Band minimum with Rashba spin–orbit coupling, in a hexagonal lattice with plane group p6mm

A spin-½ particle in the infinite plane has H = p² + 0.5 p₁σy − 0.5 p₂σx + V, where p₁ and p₂ are the components of −i∇ along ∇x and across it (on the side of ∇y), and

V = −0.6 C₁ − C₂
C₁ = cos(3x − 2y) + cos(3x − y) + cos(2x − 3y) + cos(2x + y) + cos(x − 3y) + cos(x + 2y)
C₂ = cos 3x + cos 3y + cos(3x − 3y)

The coordinates are the phases bᵢ·r of the cell's reciprocal basis, so ∇² = ∂x² + ∂x∂y + ∂y², with energies in units of ħ²b₁²/2m. Reciprocal vectors G = (h, j) have integer entries, and |G|² = h² + hj + j². Bound its least energy E₁ over all Bloch vectors.

Bounds are rounded outwards (lower ones down, upper ones up), and squared distances are rounded up. Percentages come from the printed numbers.

Term by term, V ≥ v = −(0.6×6 + 1×3) = −6.6. First bound E₀, the least energy of p² + V, whose eigenfunction is positive and so fully symmetric.

function | t = p² | mean square
f₁ = 1 | 0 | 1
f₂ = cos x + cos y + cos(x − y) | 1 | 3/2
f₃ = cos 2x + cos 2y + cos(2x − 2y) | 4 | 3/2
f₄ = cos(3x − 2y) + cos(3x − y) + cos(2x − 3y) + cos(2x + y) + cos(x − 3y) + cos(x + 2y) | 7 | 3
f₅ = cos 3x + cos 3y + cos(3x − 3y) | 9 | 3/2
f₆ = cos(4x − 3y) + cos(4x − y) + cos(3x − 4y) + cos(3x + y) + cos(x − 4y) + cos(x + 3y) | 13 | 3
f₇ = cos(5x − 3y) + cos(5x − 2y) + cos(3x − 5y) + cos(3x + 2y) + cos(2x − 5y) + cos(2x + 3y) | 19 | 3
f₈ = cos(6x − 3y) + cos(3x − 6y) + cos(3x + 3y) | 27 | 3/2
f₉ = cos(6x − 4y) + cos(6x − 2y) + cos(4x − 6y) + cos(4x + 2y) + cos(2x − 6y) + cos(2x + 4y) | 28 | 3
f₁₀ = cos(6x − 5y) + cos(6x − y) + cos(5x − 6y) + cos(5x + y) + cos(x − 6y) + cos(x + 5y) | 31 | 3
f₁₁ = cos 6x + cos 6y + cos(6x − 6y) | 36 | 3/2

C₁f₁ = f₄
C₂f₁ = f₅
Vf₁ = −0.6 f₄ − f₅
C₁f₅ = f₂ + f₃ + (1/2) f₆ + (1/2) f₇ + (1/2) f₉ + (1/2) f₁₀
C₂f₅ = (3/2) f₁ + f₅ + f₈ + (1/2) f₁₁
Vf₅ = −1.5 f₁ − 0.6 f₂ − 0.6 f₃ − f₅ − 0.3 f₆ − 0.3 f₇ − f₈ − 0.3 f₉ − 0.3 f₁₀ − 0.5 f₁₁

Orthogonal to f₁ and f₅, p² + V ≥ t + v ≥ 1 − 6.6 = −5.6. So E = −5.628 is a lower bound if the Schur complement of p² + V − E on f₁ and f₅ is nonnegative. Each other function lowers that by at most the product of its couplings over t + v − E, which leaves [[a, b], [b, c]], with
a = 5.628 − 1.08/6.028 ≥ 5.4488
c = 20.442 − 0.54/0.028 − 0.54/3.028 − 0.27/12.028 − 0.27/18.028 − 1.5/26.028 − 0.27/27.028 − 0.27/30.028 − 0.375/35.028 ≥ 0.8532
b = −1.5
As a > 0 and ac ≥ b², E₀ ≥ −5.628. From above, f₁ + u f₅ has energy (−3 u + 12 u²)/(1 + 1.5 u²), and u = 0.12 gives E₀ ≤ −0.183. More functions give −0.6889 ≤ E₀ ≤ −0.6888.

Without V the least energy is min [p² − 0.5 |p|] = −0.0625, so E₁ ≥ −6.663. Multiplying the minimizing spinor plane wave by that eigenfunction gives E₁ ≤ E₀ − 0.0625 ≤ −0.751. Completing squares, H = (p₁ + 0.25σy)² + (p₂ − 0.25σx)² − 0.125 + V. A gauge field, even a matrix one, can't bring the kinetic energy below that of the spinor's modulus, so this diamagnetic inequality gives E₁ ≥ E₀ − 0.125 ≥ −0.814. Or give a share s of p² to the spin terms and the rest to V, and add the two parts' least energies. These rows include the best of s = 0.1, 0.2, …, 0.9:

s | spin part ≥ | lattice part ≥ | E₁ ≥
0.2 | −0.313 | −1.112 | −1.425
0.4 | −0.157 | −1.698 | −1.855

V's symmetries, with the spin turned to match, and time reversal leave 1/12 of the zone, a triangle with corners Γ = (0, 0), M = (1/2, 0) and K = (1/3, 1/3). Keep 374 spinor waves, and use H ≥ p² − 0.5 |p| − 6.6 on the rest, with |p| ≥ |G| − max |k|, in a Schur complement at energy 0.4, to get a lower matrix. Cut the domain into cells, and let μ be the lower matrix's least eigenvalue at k, which is at most the lowest band there. For any point c, μ − |k − c|² is concave in k, so its least value at the corners bounds the whole cell. With rounded entries, eight triangles give E₁ ≥ −0.816:

corners | μ there | c | squared distance to c | least difference
Γ, (1/4, 0), (1/12, 1/12) | −0.795, −0.803, −0.801 | (0.14, 0) | 0.020, 0.013, 0.006 | −0.816
(1/12, 1/12), (1/4, 0), (1/6, 1/6) | −0.801, −0.803, −0.803 | (0.17, 0.08) | 0.008, 0.007, 0.008 | −0.811
(1/6, 1/6), (1/3, 1/12), (1/4, 1/4) | −0.803, −0.801, −0.800 | (0.24, 0.16) | 0.005, 0.008, 0.010 | −0.810
(1/4, 0), (1/3, 1/12), (1/6, 1/6) | −0.803, −0.801, −0.803 | (0.24, 0.08) | 0.006, 0.010, 0.007 | −0.811
(1/4, 0), M, (1/3, 1/12) | −0.803, −0.796, −0.801 | (0.36, 0) | 0.013, 0.020, 0.006 | −0.816
(1/4, 1/4), (1/3, 1/12), K | −0.800, −0.801, −0.796 | (0.33, 0.2) | 0.005, 0.014, 0.019 | −0.815
(1/3, 1/12), (5/12, 1/6), K | −0.801, −0.798, −0.796 | (0.33, 0.2) | 0.014, 0.006, 0.019 | −0.815
(1/3, 1/12), M, (5/12, 1/6) | −0.801, −0.796, −0.798 | (0.4, 0.09) | 0.005, 0.010, 0.008 | −0.806

Ritz's value at (3/16, 1/8), found by the bisection below, gives E₁ ≤ −0.80232. The slack is the distance to the best upper bound, as a share of E₀ − E₁ ≈ 0.114. Now bisect the worst cell repeatedly, each half keeping its parent's bound if that is better. Here the corner values and distances aren't rounded.

method | E₁ ≥ | slack | time
diamagnetic | −0.814 | 10% | –
sharing, s = 0.2 | −1.425 | 546% | –
one triangle | −0.879 | 67% | 0.2 s
eight triangles | −0.815 | 11% | 2.0 s
30 triangles | −0.8051 | 2.4% | 8.4 s
120 triangles | −0.80265 | 0.29% | 33 s
500 triangles | −0.80245 | 0.11% | 130 s

So −0.80245 ≤ E₁ ≤ −0.80232. At Γ the band is at least −0.7945, so the minimum isn't there. The spin terms gain between 1.81 and 1.82 times what they do without V. At other couplings:

spin–orbit terms times | E₀ − E₁ | without V | a near-best k
0.5 | [0.028, 0.029] | 0.016 | (0.13, 0)
1 | [0.113, 0.114] | 0.063 | (0.19, 0.13)
1.5 | [0.254, 0.256] | 0.141 | (0.25, 0.25)